Is there a bond in the 1sσ state of an electron and the charges 1.5 and 1?

An electron in ℝ³ has H = −½Δ − 1.5/r_A − 1/r_B in atomic units, with A and B fixed R apart. In ξ = (r_A+r_B)/R and η = (r_B−r_A)/R, the level that becomes 1s in the united atom, 1sσ, has axial angular momentum m = 0, no node in ξ and no node in η. With its energy E(R), does W = E + 1.5/R have a well, or dip under its limit at infinite R?

Bounds are rounded outwards (lower ones down, upper ones up), with R²E rounded down and distances after "good to" up. The percentage and the limit on t come from the printed numbers, and are rounded down.

At large R, 1sσ becomes A's n = 1 parabolic state with n₁ = 0, n₂ = 0, at −9/8. There W ≈ −9/8 + 1/(2R) (uncertified), which repels at long range through the charges 1 and 0.5 of the fragments.

With E = −2p²/R², 2r_Ar_B(H−E) is the sum of X = −∂(ξ²−1)∂ + p²(ξ²−1) − 2.5Rξ on ξ > 1 and Y = −∂(1−η²)∂ + p²(1−η²) − 0.5Rη on |η| < 1. X's lowest eigenvalue α and Y's lowest β grow with p and cancel at the level, so 1sσ lies above a trial energy exactly when α + β > 0 there. On Laguerre and Legendre series, X and Y are diagonal plus a sum of squares. Dropping the squares beyond a cut gives exact floors under α and β, and zeroing the coefficients beyond it gives ceilings. At R = 1.73, cuts at N Laguerre and L Legendre terms give:
N | L | W ≥ | W ≤ | above −9/8?
2 | 2 | −2.447 | −0.823 | undecided
2 | 4 | −0.898 | −0.885 | yes
2 | 6 | −0.886 | −0.885 | yes

By the virial theorem the product RE falls as R grows, with slope −⟨−½Δ⟩. So a floor under E at R keeps W ≥ −9/8 inwards as far as (RE + 1.5)/(−9/8). From R = 5:
E(5) ≥ −1.326, so RW ≥ 5×(−1.326) + 1.5 = −5.13, good to 4.56.
E(4.56) ≥ −1.35, so RW ≥ 4.56×(−1.35) + 1.5 = −4.656, good to 4.14.
E(4.14) ≥ −1.37, so RW ≥ 4.14×(−1.37) + 1.5 = −4.1718, good to 3.71.
E(3.71) ≥ −1.4, so RW ≥ 3.71×(−1.4) + 1.5 = −3.694, good to 3.29.
E(3.29) ≥ −1.44, so RW ≥ 3.29×(−1.44) + 1.5 = −3.2376, good to 2.88.
E(2.88) ≥ −1.49, so RW ≥ 2.88×(−1.49) + 1.5 = −2.7912, good to 2.49.
E(2.49) ≥ −1.55, so RW ≥ 2.49×(−1.55) + 1.5 = −2.3595, good to 2.1.
E(2.1) ≥ −1.64, so RW ≥ 2.1×(−1.64) + 1.5 = −1.944, good to 1.73.
E(1.73) ≥ −1.76, so RW ≥ 1.73×(−1.76) + 1.5 = −1.5448, good to 1.38.
E(1.38) ≥ −1.91, so RW ≥ 1.38×(−1.91) + 1.5 = −1.1358, good to 1.01.
E(1.01) ≥ −2.14, so RW ≥ 1.01×(−2.14) + 1.5 = −0.6614, good to 0.59.
E(0.59) ≥ −2.51, so RW ≥ 0.59×(−2.51) + 1.5 = 0.0191, which isn't negative.
These 12 steps (60 ms) prove W ≥ −9/8 for all R ≤ 5. They exclude neither a well above −9/8 nor one beyond 5. The 0.5/R alone would allow steps of 0.5/(9/8) ≈ 0.444; the first is 0.44, and the shortest but the last 0.35.

As the lowest level of its symmetry, 1sσ also has a concave R²E, since in lengths scaled by R it is the minimum of expectation values that are linear in R. So its chords are floors, and 5 of them (with coefficients shown rounded) do the same work:
0 to 0.5: R²E from 0 to −0.653, so W ≥ 0.194/R ≥ 0.3880
0.5 to 1: R²E from −0.653 to −2.144, so W ≥ 0.838/R² − 1.482/R ≥ −0.6440
1 to 2: R²E from −2.144 to −6.66, so W ≥ 2.372/R² − 3.016/R ≥ −0.9588
2 to 3: R²E from −6.66 to −13.21, so W ≥ 6.44/R² − 5.05/R ≥ −0.9901
3 to 5: R²E from −13.21 to −33.15, so W ≥ 16.7/R² − 8.47/R ≥ −1.0740

At R = 1.73, E ≤ −1.7527 lies at least 0.627 under −9/8, which is at least 72.3% of the repulsion 1.5/1.73. Multiplying both charges by t and dividing R by t multiplies E by t² and the repulsion by t³, so 1sσ would dip under its limit for t < 0.723.